N–H stretches of iodoamine with 2 quanta

In iodoamine (SMILES NI), take 2 N–H bonds that share their N atom, and no other motion. With Δrᵢ a bond's extension and Morse parameters a = 2.14 Å⁻¹, let xᵢ = aᵢΔrᵢ ∈ ℝ, pᵢ = −i∂/∂xᵢ and yᵢ = 1 − exp(−xᵢ). Masses, angles and B3LYP/def2-TZVPP force constants, rounded, give in cm⁻¹

H = 82.1(p₁² + p₂²) − 2.94p₁p₂ + 37700(y₁² + y₂²) − 480y₁y₂.

With eigenvalues E₀ ≤ E₁ ≤ … counted by multiplicity, enclose the cluster E₃ to E₅, in which the bonds share 2 quanta. All claims are about this model, not about experiment.

Bounds, including derived ones and the highest Ritz value, are rounded outwards (lower ones down, upper ones up), and the fraction paid for each cross term is rounded up. Percentages come from the printed numbers.

Uncoupled, the Morse levels are 3518.619(v + ½) − 82.1(v + ½)². In products of those states the cluster's diagonal energies are 10020.9 for |20⟩, |02⟩; 10184.1 for |11⟩. Moving one quantum gives elements such as ⟨20|H|11⟩ = −54.1; for harmonic bonds 1 and 2 with a single quantum it would be −1.47·21.43 − 240/21.43 = −42.7, where 21.43 is √(37700/82.1). The eigenvalues of this block are the usual local-mode estimate, and are not bounds.

To count levels, pay for each cross term out of its two squares (2|ab| ≤ a² + b²). That leaves 0.982 of the pᵢ² terms and 0.993 of the yᵢ² terms, so H is at least a sum of Morse oscillators with levels 3474.582(v + ½) − 80.6222(v + ½)². It gives E₃ ≥ 9899.7, which is 89.2 too low. But it has just 6 states with at most 2 quanta, and the lowest of the others, |03⟩, proves E₆ ≥ 12890.5.

That is 2676 above the highest Ritz value in those 6 products, 10214.10, so Temple's inequality, with that Ritz vector's variance, gives E₅ ≥ 10213.45. For the other levels it would divide by spacings inside the cluster. Lehmann's method needs only the outer gap: if (H − λ)(H − 12890.5) is negative on a j-dimensional space, then E_(6−j) > λ. The table gives the distance between Lehmann's and Ritz's bounds before rounding (but with their floating-point margins), for three levels and for the widest in the cluster, which is also given relative to the cluster's spread of 225.

quanta in the basis | functions | E₀ | E₃ | E₅ | widest | widest/spread | time
≤ 2 | 6 | 0.0038 | 0.41 | 0.64 | 0.64 | 0.28% | 20 ms
≤ 4 | 15 | 3.6×10⁻⁵ | 0.080 | 0.042 | 0.080 | 0.036% | 20 ms
≤ 6 | 28 | 7.2×10⁻⁷ | 0.0018 | 0.00072 | 0.0018 | 0.00080% | 20 ms
≤ 8 | 45 | 7.4×10⁻⁸ | 5.5×10⁻⁵ | 2.4×10⁻⁵ | 5.5×10⁻⁵ | 2.4×10⁻⁵% | 30 ms

The best enclosures are 3477.24930 ≤ E₀ ≤ 3477.24931 and the following. The last column is the Ritz state's weight on products with all quanta in one bond, uncertified.

level | enclosure | block's eigenvalue | which is | weight
E₃ | [9988.91125, 9988.91131] | 9989.077 | too high | 0.87
E₄ | [10022.4738, 10022.4740] | 10022.747 | too high | 1.00
E₅ | [10213.7484, 10213.7486] | 10214.032 | too high | 0.13

The same calculation encloses the lower clusters. The lowest 2 levels of a cluster span [79.435, 79.436] with 1 quantum and [33.562, 33.563] with 2. So for these N–H bonds the span provably shrinks from 1 to 2 quanta.

Gaps and ratios use the printed bounds unless stated. Intermediate decimals and uncertified values are each rounded from full precision.